Casimir bounds for V₁₃ as a 13-site fragment of the face-centred cubic lattice

All 13 sites are V⁴⁺ (s = 1/2). H = Σ J Sᵢ·Sⱼ over 18 bonds (model values, cm⁻¹):
J = 40 on 1–2, 1–3, 1–5, 2–4, 2–6, 3–4, 3–7, 4–6, 4–7, 5–8, 8–9, 8–10, 9–11, 9–12, 10–11, 10–13, 11–12, 11–13
Bound E₀, the lowest of its 8192 energies, by splitting H into solvable pieces.

Bounds are rounded outwards (lower ones down, upper ones up). Gaps, the slack and its shares come from the printed numbers.

If H is a sum of pieces, E₀ is at least the sum of their lowest eigenvalues. S(A) sums the spins on the sites A, so S(A)² = Σ s(s+1) + 2Σ Sᵢ·Sⱼ. Two such spins of sizes a and b, coupled to c (written a ⊗ b → c), have S(A)·S(B) = [c(c+1) − a(a+1) − b(b+1)]/2. Images are under the 8 symmetries generated by (9 10)(12 13), (2 3)(6 7) and (1 8)(2 9)(3 10)(4 11)(6 12)(7 13).

Minimizing each bond, E₀ ≥ −18×40×(1/2)×(1/2 + 1) = −540. That would need S₄·S(2,3,6,7) = −4×0.75 = −3, below its minimum −1.5.

A star is a site with some of its neighbours. A linear program shares the couplings among stars:
  20 S₄·S(2,3,6,7) ≥ −20×(1/2)×(2 + 1) = −30; likewise S₁₁·S(9,10,12,13)
  20 S₁·S(2,3,5) ≥ −20×(1/2)×(3/2 + 1) = −25; likewise S₈·S(5,9,10)
  20 S₂·S(1,4,6) ≥ −20×(1/2)×(3/2 + 1) = −25; likewise S₃·S(1,4,7), S₉·S(8,11,12) and S₁₀·S(8,11,13)
  20 S₅·S(1,8) ≥ −20×(1/2)×(1 + 1) = −20
  20 S₆·S(2,4) ≥ −20×(1/2)×(1 + 1) = −20; likewise S₇·S(3,4), S₁₂·S(9,11) and S₁₃·S(10,11)
Pairs in several pieces get their full J: 2×20 = 40 on 1–2, 1–5, 2–4, 2–6, 4–6 (and pairs equivalent by symmetry). So E₀ ≥ −2×30 − 2×25 − 4×25 − 20 − 4×20 = −310. No weights do better: ⟨Sᵢ·Sⱼ⟩ = −0.375 on 1–2, 1–3, 8–9, 8–10; −0.5 on 1–5, 5–8; −0.3125 on 2–4, 3–4, 9–11, 10–11; −0.5625 on 2–6, 3–7, 9–12, 10–13; −0.4375 on 4–6, 4–7, 11–12, 11–13 obeys all such inequalities at this energy. But it makes S(2,4,6)² = 2.25 + 2×(−0.3125 − 0.5625 − 0.4375) = −0.375, below its minimum 0.75.

Adding triangles:
  40 S₁·S(2,3,5) ≥ −40×(1/2)×(3/2 + 1) = −50; likewise S₈·S(5,9,10)
  20 S(2,4,6)² ≥ 20×(1/2)×(3/2) = 15; likewise S(3,4,7)², S(9,11,12)² and S(10,11,13)²
Subtract the squares' s(s+1) terms, 240×0.75 = 180. So E₀ ≥ −2×50 + 4×15 − 180 = −220. Bicliques such as S(1,4)·S(2,3) gain nothing.

Any state's mean energy bounds E₀ from above. A collinear state with 2, 3, 5, 9, 10 down frustrates 4–6, 4–7, 11–12, 11–13 and gives −14×10 + 4×10 = −100. In a coupled state Sᵢ acts as gᵢS(A) (projection theorem), with g = 1 at first. Joining A to B adds the energy K times the product S(A)·S(B), where K = Σ J gᵢgⱼ over the bonds between them:
  Align S(2,3) to 1: g = 1/2.
  Align S(5,10) to 1: g = 1/2.
  Align S(6,7) to 1: g = 1/2.
  S₁₁ with S₁₃, 1/2 ⊗ 1/2 → 0: product (0 − 0.75 − 0.75)/2 = −0.75, K = 40, energy −30.
  S₉ with S₁₂, 1/2 ⊗ 1/2 → 0: product (0 − 0.75 − 0.75)/2 = −0.75, K = 40, energy −30.
  S(5,10) with S₈, 1 ⊗ 1/2 → 1/2: product (0.75 − 2 − 0.75)/2 = −1, K = 2×40×(1/2) = 40, energy −40; g scales by (2 − 1)/0.75 = 4/3 and −1/3.
  S(2,3) with S(5,8,10), 1 ⊗ 1/2 → 3/2: product (3.75 − 2 − 0.75)/2 = 0.5, K = 0, energy 0; g scales by (2 + 0.5)/3.75 = 2/3 and 1/3.
  S₁ with S(2,3,5,8,10), 1/2 ⊗ 3/2 → 1: product (2 − 0.75 − 3.75)/2 = −1.25, K = 2×40×(1/3) + 40×(2/9) = 320/9, energy −400/9; g scales by (0.75 − 1.25)/2 = −1/4 and 5/4.
  S(1,2,3,5,8,10) with S(6,7), 1 ⊗ 1 → 1: product (2 − 2 − 2)/2 = −1, K = 2×40×(5/12)×(1/2) = 50/3, energy −50/3; g scales by 1/2 and 1/2.
  S(1,2,3,5,6,7,8,10) with S₄, 1 ⊗ 1/2 → 1/2: product (0.75 − 2 − 0.75)/2 = −1, K = 2×40×(5/24) + 2×40×(1/4) = 110/3, energy −110/3.
So E₀ ≤ −2×30 − 40 − 400/9 − 50/3 − 110/3 = −1780/9, with S = 1/2 carried by S(1…8,10).

method | certified E₀ | relative gap to −211.72
18 bonds | ≥ −540.00 | 155%
+ 51 stars | ≥ −310.00 | 46%
+ 4 triangles | ≥ −220.00 | 3.9%
+ 2 bicliques | ≥ −220.00 | 3.9%
+ mixtures of S(A)², S(B)², S(A)·S(B) on pairs, ≤ 6 connected sites, stars or bicliques (<0.1 s) | ≥ −220.00 | 3.9%
SDP, ⟨O†O⟩ ≥ 0 for O linear in the spins (23 moments, <0.1 s) | ≥ −360.01 | 70%
SDP, O quadratic (426 moments, 0.2 s) | ≥ −214.47 | 1.3%
collinear | ≤ −100.00 | 53%
coupled | ≤ −197.77 | 6.6%
diagonalization (blocks ≤ 572, 0.1 s) | −211.73 to −211.72 | 0

Uncertified ⟨Sᵢ·Sⱼ⟩, averaged over images, in the ground state (coupled state in brackets): −0.410 (−0.333) on 1–2, −0.358 (−0.389) on 1–5, 0.076 (−0.104) on 2–4, −0.347 (−0.292) on 2–6, −0.463 (−0.313) on 4–6. The last split's slack, −211.72 + 220 = 8.28, divides among its pieces by how far their means in that state (from unrounded correlations) exceed their minima:
piece | mean | minimum | share with images
40 S₁·S(2,3,5) | −47.13 | −50 | 69%
20 S(2,4,6)² | 15.635 | 15 | 31%

Diagonalization finds S = 1/2 for the ground state. It puts other total spins, led by 3/2, above −198.85, so at least 12.87 cm⁻¹ higher.